Lowest energy at 5 flux quanta per cell in a rectangular lattice with plane group pg

A spinless charge in the infinite plane has H = (−i∇ − A)² + V, with

V = −0.3 C₁ − 0.4 C₂ − 0.2 C₃
C₁ = cos x
C₂ = sin x sin y
C₃ = sin 2y

The coordinates are the phases bᵢ·r of the cell's reciprocal basis, so ∇² = ∂x² + 1.5∂y², with energies in units of ħ²b₁²/2m. Reciprocal vectors G = (h, j) have integer entries, and |G|² = h² + 1.5j². Lengths are in units of 1/b₁. The field B = curl A is uniform, and B times the cell's area is 2π × 5. Bound the bottom E₀ of the spectrum.

Bounds are rounded outwards (lower ones down, upper ones up) unless marked ≈, and the factors exp(−X/2) and √(1 − exp(−X)) below are rounded up. Percentages come from the printed numbers.

The cell's area is 4π²/√1.5, so B ≈ 0.974621002, and without V the Landau levels are (2n + 1)B. Term by term V ≥ −(0.3×1 + 0.4×1 + 0.2×1) = −0.9, and subdividing the cell proves V ≥ v = −0.633. Hence E₀ ≥ B + v ≥ 0.341. By the diamagnetic inequality, E₀ is also at least its value with no field, which plane waves put above −0.062. To mix the two, let K = (−i∇ − A)² ≥ B and write H = 0.9K + (0.1K + V). The bracket is at least the bottom of −0.1∇² + V, which plane waves put above −0.287. So E₀ ≥ 0.9B − 0.287 ≥ 0.590, better than either.

Let P project on the lowest Landau level. It turns a wave exp(iG·r) into exp(−X/2) times a unitary, with X = |G|²/2B. These are the waves of V and V²:

wave | G² | sum of coefficients' sizes ≤ | X | exp(−X/2) ≤
C₁ | 1 | 1 | 0.5130 | 0.774
C₂ | 2.5 | 1 | 1.283 | 0.527
C₃ | 6 | 1 | 3.078 | 0.215
C₄ = sin x cos y | 2.5 | 1 | 1.283 | 0.527
C₅ = cos 2x | 4 | 1 | 2.05 | 0.359
C₆ = sin 2x sin y | 5.5 | 1 | 2.822 | 0.244
C₇ = cos 2y | 6 | 1 | 3.08 | 0.215
C₈ = cos x sin 2y | 7 | 1 | 3.59 | 0.167
C₉ = cos 2x cos 2y | 10 | 1 | 5.13 | 0.077
C₁₀ = sin x cos 3y | 14.5 | 1 | 7.44 | 0.025
C₁₁ = cos 4y | 24 | 1 | 12.3 | 0.003

So ‖PVP‖ ≤ 0.3×0.774 + 0.4×0.527 + 0.2×0.215 = 0.486. Each wave leaks out of the level with amplitude √(1 − exp(−X)), so the squared coupling to higher levels is at most (0.3×0.634 + 0.4×0.851 + 0.2×0.977)² ≤ 0.528. It's also at most ‖PV²P‖, and
V² = 0.105 + 0.08 C₄ + 0.005 C₅ + 0.12 C₆ − 0.04 C₇ + 0.12 C₈ + 0.04 C₉ − 0.08 C₁₀ − 0.02 C₁₁
makes that at most 0.105 + 0.08×0.527 + 0.005×0.359 + 0.12×0.244 + 0.04×0.215 + 0.12×0.167 + 0.04×0.077 + 0.08×0.025 + 0.02×0.003 ≤ 0.213. The two blocks of H are at least B − 0.486 ≥ 0.4886 and 3B + v ≥ 2.2908. The 2×2 matrix with that diagonal and squared coupling 0.213 gives E₀ ≥ 0.377, which is no improvement. From above, the level's Gaussian state damps each wave by exp(−X). Centred at (1/6, 1/3)π, where C₁ ≈ 0.866, C₂ ≈ 0.433 and C₃ ≈ 0.866, it gives E₀ ≤ 0.764.

The unitaries for (1, 0) and (0, 1) commute up to exp(±2πi × 1/5), so they reduce to 5×5 clock and shift matrices, times phases exp(iθ₁) and exp(iθ₂). Now let P keep N levels. At each θ, Ritz's method gives an upper bound. Any E < (2N + 1)B + v is a lower one if no eigenvalue falls below it on subtracting [PV²P − (PVP)²]/[(2N + 1)B + v − E] (Schur). The best state's energy is stationary in θ, so a grid of half-spacing δ misses it by at most ½Σ|V(G)|(|h| + |j|)²δ² ≈ 1.35δ², an allowance that the lower bounds include.

N | (2N + 1)B + v | E₀ ≥ | E₀ ≤ | width/(B − E₀) | allowance for θ | time
1 | 2.29 | 0.669 | 0.699 | 10% | 0.00018 | 0.3 s
2 | 4.24 | 0.683 | 0.694 | 3.8% | 0.00018 | 0.4 s
4 | 8.14 | 0.6867 | 0.6881 | 0.49% | 2.0×10⁻⁵ | 1.3 s
8 | 15.94 | 0.686940 | 0.686980 | 0.014% | 2.0×10⁻⁵ | 2.6 s
20 | 39.33 | 0.686942 | 0.686963 | 0.0073% | 2.0×10⁻⁵ | 16 s

So 0.686942 ≤ E₀ ≤ 0.686963, and the lattice lowers the energy by between 0.287658 and 0.287680. The lowest level's upper bound alone finds 96% of the proved 0.287658. At other fields:

flux quanta | B | E₀ | B − E₀
0 | 0 | [−0.062, −0.061] | [0.061, 0.062]
3 | 0.5848 | [0.346, 0.348] | [0.236, 0.239]
5 | 0.974621002 | [0.686942, 0.686963] | [0.287658, 0.287680]
10 | 1.9492 | [1.587, 1.589] | [0.360, 0.363]